Ground-state phase diagram of the Blume–Capel model on the fcc lattice

The infinite fcc lattice consists of the integer points (x, y, z) with x + y + z even, with metric R² = x² + y² + z². Each site has a spin S = 0 or ±1, and H = Σ J SᵢSⱼ + Σ D Sᵢ², counting each pair once, with couplings labelled by symmetry class.

class | R² | example | pairs per site
1 | 2 | (0,0,0) to (1,1,0) | 6
2 | 4 | (0,0,0) to (2,0,0) | 3

Bound the ground-state energy per site, E₀, for all real J₁, J₂ and D.

With spatial averages Q = ⟨S²⟩ and C = ⟨SᵢSⱼ⟩, the energy per site is E = DQ + 6J₁C₁ + 3J₂C₂. An inequality that holds in every state of a small cluster can be averaged over all the cluster's symmetry images. That makes it a linear constraint on these moments in any configuration, periodic or not. Below, a, b, c, … are the values on a cluster's sites, in order, and brackets give the classes of their pairs.

On the pair a (0,0,0), b (2,0,0) [in class 2], the integer N = a−b has ⟨N⟩ = 0 and ⟨N²⟩ = 2Q − 2C₂, so N(N−1) ≥ 0 gives L₁ = Q − C₂ ≥ 0.
On the square a (1,−1,0), b (0,0,0), c (2,0,0), d (1,1,0) [ab, ac, bd, cd in class 1; ad, bc in 2], N = a−b−c+d has ⟨N⟩ = 0 and ⟨N²⟩ = 4Q − 8C₁ + 4C₂, so N(N−1) ≥ 0 gives L₂ = Q − 2C₁ + C₂ ≥ 0.
On the regular tetrahedron a (0,0,0), b (1,1,0), c (1,0,1), d (0,1,1), add these lines, whose means follow the arrows:
  a² + b² + c² + d² → 4Q
  2(ab + ac + ad + bc + bd + cd) → 12C₁
Over 3⁴ states the least sum is 0, so L₃ = Q + 3C₁ ≥ 0.
On the regular octahedron a (1,0,−1), b (1,−1,0), c (0,0,0), d (2,0,0), e (1,1,0), f (1,0,1), add:
  a² + b² + c² + d² + e² + f² → 6Q
  2(ab + ac + ad + ae + bc + bd + bf + ce + cf + de + df + ef) → 24C₁
  2(af + be + cd) → 6C₂
Over 3⁶ states the least sum is 0, so L₄ = Q + 4C₁ + C₂ ≥ 0.

These, with the obvious 1 − Q ≥ 0, enclose a polytope with 5 vertices. As E is linear, its least value at a vertex bounds E₀ from below.

vertex | k with Lₖ = 0 | Q | C₁ | C₂ | E
I | 1, 2 | 1 | 1 | 1 | 6J₁ + 3J₂ + D
II | 1, 2, 3, 4 | 0 | 0 | 0 | 0
III | 2, 4 | 1 | 0 | −1 | D − 3J₂
IV | 1, 3 | 1 | −1/3 | 1 | 3J₂ + D − 2J₁
V | 3, 4 | 1 | −1/3 | 1/3 | J₂ + D − 2J₁

Periodic structures realize these:
I: S = −1 everywhere.
II: S = 0 everywhere.
III: S = −1 where x + y − z ≡ 0 mod 4; otherwise S = +1 (2-site cell).
IV: S = −1 where y ≡ 0 mod 2; otherwise S = +1 (2-site cell).
V: S = −1 where 2x + z ≡ 0, 1 mod 4; otherwise S = +1 (4-site cell).

As all 5 are realized, the bound is always exact. A realized vertex is a ground state wherever no adjacent vertex (in brackets) is lower:
I: 6J₁ + 3J₂ + D ≤ 0 (II), J₁ + J₂ ≤ 0 (III), J₁ ≤ 0 (IV).
II: 6J₁ + 3J₂ + D ≥ 0 (I), D ≥ 3J₂ (III), 3J₂ + D ≥ 2J₁ (IV), J₂ + D ≥ 2J₁ (V).
III: J₁ + J₂ ≥ 0 (I), 3J₂ ≥ D (II), 2J₂ ≥ J₁ (V).
IV: J₁ ≥ 0 (I), 2J₁ ≥ 3J₂ + D (II), J₂ ≤ 0 (V).
V: 2J₁ ≥ J₂ + D (II), J₁ ≥ 2J₂ (III), J₂ ≥ 0 (IV).

The last table starts from the box in which each moment has its own range, and admits the Lₖ by cluster size. It counts the region's vertices and those that a structure realizes. The searches whose results were kept took 0.09 s, with candidate clusters and inequalities already listed.

inequalities | vertices | realized | relative volume
none | 8 | 1 | 8.31
up to 2 sites | 8 | 1 | 6.23
up to 4 sites | 6 | 4 | 1.20
up to 6 sites | 5 | 5 | 1.00